A sum of squares for a Heisenberg magnet on a graph of five sites and six bonds

Site i has spin sᵢ and spin vector Sᵢ (ħ = 1). Enclose the lowest eigenvalue E₀ of
  (a) H = 2S₁·S₂ + 2S₁·S₃ + 2S₂·S₃ + 3S₂·S₄ + 3S₃·S₄ + S₄·S₅, with all spins 1/2
  (b) H = S₁·S₂ + S₁·S₃ + 2S₂·S₃ + 3S₂·S₄ + 3S₃·S₄ + 3S₄·S₅, with all spins 1/2

Bounds are rounded outwards (lower ones down, upper ones up). Percentages come from the rounded numbers as printed.

(a) The aim is to write the energy as a constant plus squares A†A, whose means cannot be negative. Write [i j] for 4Sᵢ·Sⱼ. For spins ½, [i j]² = 3 − 2[i j] and [i j][j k] + [j k][i j] = 2[i k]. H is unchanged by the site permutation (2 3). Average the ground state over the group that this generates, and write ≃ between operators that then have equal means. Let K = 4H ≃ 4[1 2] + 2[2 3] + 6[2 4] + [4 5], and take
  A₁ = 3 + [1 2] + [1 3] + [2 3]
    A₁² = 18 + 6[1 2] + 6[1 3] + 6[2 3] ≃ 18 + 12[1 2] + 6[2 3]
  A₂ = 9 + 3[1 4] + 3[2 4] + 3[3 4] + [4 5]
    A₂² = 165 + 36[1 4] + 36[2 4] + 36[3 4] + 16[4 5] + 18[1 2] + 18[1 3] + 6[1 5] + 18[2 3] + 6[2 5] + 6[3 5] ≃ 165 + 36[1 4] + 72[2 4] + 16[4 5] + 36[1 2] + 6[1 5] + 18[2 3] + 12[2 5]
  A₃ = 3[1 5] + 3[2 5] + 3[3 5] + 2[4 5]
    A₃² = 93 − 18[1 5] + 18[1 2] + 18[1 3] + 12[1 4] − 18[2 5] + 18[2 3] + 12[2 4] − 18[3 5] + 12[3 4] − 8[4 5] ≃ 93 − 18[1 5] + 36[1 2] + 12[1 4] − 36[2 5] + 18[2 3] + 24[2 4] − 8[4 5]
Let W = 4A₁² + 9A₂² + 3A₃², and compare it with the energy term by term:
operator | coefficient in W | in 120K
[1 2] | 4·12 + 9·36 + 3·36 = 480 | 480
[2 3] | 4·6 + 9·18 + 3·18 = 240 | 240
[2 4] | 9·72 + 3·24 = 720 | 720
[4 5] | 9·16 + 3·(−8) = 120 | 120
[1 4] | 9·36 + 3·12 = 360 | 0
[1 5] | 9·6 + 3·(−18) = 0 | 0
[2 5] | 9·12 + 3·(−36) = 0 | 0
1 | 4·18 + 9·165 + 3·93 = 1836 | 0
So 120K ≃ W − 1836 − 360[1 4]. As ⟨W⟩ ≥ 0 and each bracket is −3 or 1, 4E₀ ≥ (−1836 − 360)/120 = −183/10 = −18.3.

For an upper bound, take the state with
  S₁ + S₄ (spin 1) and S₂ + S₃ (spin 1) coupled to spin 0, with scalar product −2
  S₅ᶻ = 1/2
In a group of sites at its largest spin p, Sᵢ acts as sᵢ/p times the group's spin, and an inner bond gives sᵢsⱼ. A bond between separate factors of the state gives ⟨Sᵢᶻ⟩⟨Sⱼᶻ⟩. This gives ⟨H⟩ = 2·(−1/2) + 2·(−1/2) + 2·(1/4) + 3·(−1/2) + 3·(−1/2) = −9/2 = −4.5.

Hence −4.575 ≤ E₀ ≤ −4.5, a gap of 1.7% of the trial energy's depth below the spectrum's mean (at 0). Numerically (uncertified) E₀ ≈ −4.5617, so the upper bound has 82% of the slack.

(b) Average as before. Let K = 4H ≃ 2[1 2] + 2[2 3] + 6[2 4] + 3[4 5], and take
  A₁ = 2 − [1 5] + [2 3] − 2[2 5] − 2[3 5]
    A₁² = 34 − 6[1 5] + 10[2 3] − 20[2 5] − 20[3 5] − 2[1 5][2 3] + 4[1 2] + 4[1 3] ≃ 34 − 6[1 5] + 10[2 3] − 40[2 5] − 2[1 5][2 3] + 8[1 2]
  A₂ = 5 + [2 4] + [3 4] + [4 5]
    A₂² = 34 + 8[2 4] + 8[3 4] + 8[4 5] + 2[2 3] + 2[2 5] + 2[3 5] ≃ 34 + 16[2 4] + 8[4 5] + 2[2 3] + 4[2 5]
  A₃ = 10 + 3[1 2] + 3[1 3] + [1 5] + 3[2 3]
    A₃² = 184 + 60[1 2] + 60[1 3] + 18[1 5] + 60[2 3] + 6[2 5] + 6[3 5] + 6[1 5][2 3] ≃ 184 + 120[1 2] + 18[1 5] + 60[2 3] + 12[2 5] + 6[1 5][2 3]
Let W = 3A₁² + 27A₂² + A₃²:
operator | in W | in 72K
[1 2] | 3·8 + 120 = 144 | 144
[2 3] | 3·10 + 27·2 + 60 = 144 | 144
[2 4] | 27·16 = 432 | 432
[4 5] | 27·8 = 216 | 216
[1 5] | 3·(−6) + 18 = 0 | 0
[2 5] | 3·(−40) + 27·4 + 12 = 0 | 0
[1 5][2 3] | 3·(−2) + 6 = 0 | 0
1 | 3·34 + 27·34 + 184 = 1204 | 0
So 72K ≃ W − 1204. As ⟨W⟩ ≥ 0, 4E₀ ≥ −301/18 ≥ −16.7223.

For an upper bound, take −3a + 3b + 3c − 2d, where a = (1,2)(3,4), b = (2,3)(4,5), c = (1,2)(4,5), d = (1,5)(2,4) are products of singlets (↑↓ − ↓↑)/√2, with the free spin up. Between two of them, Sᵢ·Sⱼ is −3/4 or 3/4 times the overlap if their bonds link i to j in an odd or even number of steps, and otherwise 0. So
  ⟨a|H|a⟩ = (3/4)(−1 − 3) = −3
  ⟨a|b⟩ = 1/4, ⟨a|H|b⟩ = (3/16)(−1 + 1 − 2 + 3 − 3 − 3) = −15/16
  ⟨a|c⟩ = −1/2, ⟨a|H|c⟩ = (−3/8)(−1 − 3 − 3) = 21/8
  ⟨a|d⟩ = 1/4, ⟨a|H|d⟩ = (3/16)(−1 − 1 + 2 − 3 − 3 − 3) = −27/16
  ⟨b|H|b⟩ = (3/4)(−2 − 3) = −15/4
  ⟨b|c⟩ = −1/2, ⟨b|H|c⟩ = (−3/8)(−1 + 1 − 2 − 3) = 15/8
  ⟨b|d⟩ = 1/4, ⟨b|H|d⟩ = (3/16)(−1 + 1 − 2 − 3 + 3 − 3) = −15/16
  ⟨c|H|c⟩ = (3/4)(−1 − 3) = −3
  ⟨c|d⟩ = −1/2, ⟨c|H|d⟩ = (−3/8)(−1 − 3 − 3) = 21/8
  ⟨d|H|d⟩ = (3/4)(−3) = −9/4
and ⟨H⟩ = [9·(−3) − 18·(−15/16) − 18·(21/8) + 12·(−27/16) + 9·(−15/4) + 18·(15/8) − 12·(−15/16) + 9·(−3) − 12·(21/8) + 4·(−9/4)]/[9 − 18·(1/4) − 18·(−1/2) + 12·(1/4) + 9 + 18·(−1/2) − 12·(1/4) + 9 − 12·(−1/2) + 4] = −1071/260 ≤ −4.1192.

Hence −4.1806 ≤ E₀ ≤ −4.1192, a gap of 1.5% of the trial energy's depth below the spectrum's mean (at 0). Numerically E₀ ≈ −4.1567, so the upper bound has 61% of the slack.